Relaxation rate of a kinetically constrained spin chain

In equilibrium the sites of an infinite chain independently hold 0 or 1, with probabilities 1/2 and 1/2. Site i is redrawn at rate 1 in the surroundings 0·10, 1·00, 1·11 and at rate 2 in the surroundings 0·11, 1·10 (the dot is site i), and is frozen otherwise. Bound the generator's gap Δ.

All bounds are rounded outwards (lower ones down, upper ones up). The percentage width comes from the printed bounds.

Minus the generator is H = Σhᵢ, where hᵢ = g(1 − average over site i), and the rate g depends on the context, which is written with a dot for that site. A site with 11 on its right is always mobile, so that string can spread to free any site, and only constants are invariant.

On 2 free sites (in parentheses) between fixed ones, the nonzero blocks of H are
0(00,01,10,11)10 (and 1 more with this spectrum): [[1,−1,0,0], [−1,3,0,−2], [0,0,2,−2], [0,−2,−2,4]]/2, characteristic polynomial x(2x³ − 10x² + 13x − 4), eigenvalues 0, 0.449, 1.43, 3.12
0(01,10,11)00: [[1,0,−1], [0,1,−1], [−1,−1,2]]/2, eigenvalues 0, 1/2, 3/2
0(01,11)01 (and 1 more with this spectrum): [[1,−1], [−1,1]]/2, eigenvalues 0, 1
1(00,01,10,11)00 (and 2 more with this spectrum): [[1,0,−1,0], [0,2,0,−2], [−1,0,2,−1], [0,−2,−1,3]]/2, characteristic polynomial x(4x³ − 16x² + 17x − 4), eigenvalues 0, 0.329, 1.26, 2.41
1(01,11)01: [[1,−1], [−1,1]], eigenvalues 0, 2

On 3 free sites, the slowest blocks of H are
0(000,001,010,011,100,101,110,111)10: [[1,−1,0,0,0,0,0,0], [−1,3,0,−2,0,0,0,0], [0,0,3,−2,0,0,−1,0], [0,−2,−2,6,0,0,0,−2], [0,0,0,0,1,−1,0,0], [0,0,0,0,−1,2,0,−1], [0,0,−1,0,0,0,3,−2], [0,0,0,−2,0,−1,−2,5]]/2, characteristic polynomial x(8x⁷ − 96x⁶ + 442x⁵ − 1008x⁴ + 1215x³ − 753x² + 211x − 20), eigenvalues 0, 0.189, 0.401, 1.17, 1.34, …
1(000,001,010,011,100,101,110,111)00: [[1,0,0,0,−1,0,0,0], [0,1,0,−1,0,0,0,0], [0,0,3,−1,0,0,−2,0], [0,−1,−1,3,0,0,0,−1], [−1,0,0,0,2,0,−1,0], [0,0,0,0,0,2,0,−2], [0,0,−2,0,−1,0,4,−1], [0,0,0,−1,0,−2,−1,4]]/2, characteristic polynomial x(64x⁷ − 640x⁶ + 2496x⁵ − 4848x⁴ + 4968x³ − 2624x² + 647x − 56), eigenvalues 0, 0.183, 0.394, 0.677, 1.27, …

Upper bounds. A test function Σₓe^(ikx)uₓ gives Δ ≤ f/S, its Dirichlet form over its variance, per site. Below, [w] is 1 where the string w occurs and 0 elsewhere. For u = [000000] at k = 0, f sums probability × rate × |change|² over one direction of each move that contributes: 00000(1→0)10 1/256 × 1/2 × 1; 00000(1→0)11 1/256 × 1 × 1; 1(1→0)00000 1/128 × 1/2 × 1. S is the Fourier sum of the covariances at all distances. The best few distinct bounds from each length of string, with k the best multiple of π/2 or π/3 for each u:
u | mean | covariance at distance 0, 1, … | k | S | f | Δ ≤
[0] | 1/2 | 1/4 | 0 | 1/4 | 7/32 | 7/8
[00] | 1/4 | 3/16, 1/16 | 0 | 5/16 | 1/8 | 2/5
[10] | 1/4 | 3/16, −1/16 | π | 5/16 | 7/32 | 7/10
[000] | 1/8 | 7/64, 3/64, 1/64 | 0 | 15/64 | 5/64 | 1/3
[100] | 1/8 | 7/64, −1/64, −1/64 | π/3 | 7/64 | 5/64 | 5/7
[0000] | 1/16 | 15/256, 7/256, 3/256, 1/256 | 0 | 37/256 | 5/128 | 10/37
[00000] | 1/32 | 31/1024, 15/1024, 7/1024, 3/1024, … | 0 | 83/1024 | 5/256 | 20/83
[000000] | 1/64 | 63/4096, 31/4096, 15/4096, 7/4096, … | 0 | 177/4096 | 5/512 | 40/177
Optimizing u on 2, 3, 7, 9 sites (2, 4, 64, 256 parameters, 0.3 s) gives Δ ≤ 0.376, 0.298, 0.155, 0.136 at k = 0.

Lower bounds. Let εₘ be the least nonzero level of m consecutive terms with the worst fixed boundary. Terms more than 2 apart commute, so their products are ≥ 0, and ‖h‖ ≤ 2. Squaring the block and adding its translates, as Knabe did, then gives Δ ≥ (mεₘ − 2² × 2)/(m − 2), which no length below makes positive. More flexibly, a semidefinite program makes Σᵢⱼhᵢhⱼ/(m − |i − j|) − γΣhᵢ/m + Y⊗1 − 1⊗Y ≥ 0 on the block, where Y acts on the excited states of m − 1 terms, within each class of strings that they connect. Over all translates Y cancels and only distant products are missing, so H² ≥ γH and Δ ≥ γ.
m | largest matrix | εₘ ≥ | that boundary | unknowns in Y | γ | seconds
3 | 8 | 0.1827 | 1…00 | 36 | fails (≈ −0.082) | 0.03
4 | 16 | 0.1286 | 1…00 | 182 | 0.0243 | 0.08
5 | 32 | 0.1007 | 1…00 | 810 | 0.0375 | 0.3
6 | 64 | 0.0843 | 1…00 | 3410 | 0.0376 | 7
7 | 128 | 0.0738 | 1…00 | – | not run | 0.08
8 | 256 | 0.0666 | 1…00 | – | not run | 0.3

What mattered at m = 5. Each version of that inequality is limited by a worst block state (uncertified), whose products at distance 0, 1, … add up to about the best γ, in units of its energy. With Y = 0 it has 8, 25, 33, 25, 9% of its energy on successive terms, whereas Y forces equal shares.
version | % of its energy in the leading contexts | products by distance | γ
Y = 0 | 0·11: 74, 0·10: 13, 1·11: 10, 1·10: 2, the rest: 1 | 1.761, −2.087, 0.105, 0.017, 0.002 | none
no products beyond distance 2 | 0·11: 64, 0·10: 20, 1·11: 9, 1·00: 4, the rest: 3 | 1.6709, −1.7449, 0.0742 | 0.000188
full | 1·00: 90, 0·10: 5, 1·10: 4, 0·11: 1, the rest: <1 | 1.0524, −1.0796, 0.0633, 0.0012, 0.0002 | 0.0375

So 0.0376 ≤ Δ ≤ 0.136, a width of 72% of the upper bound.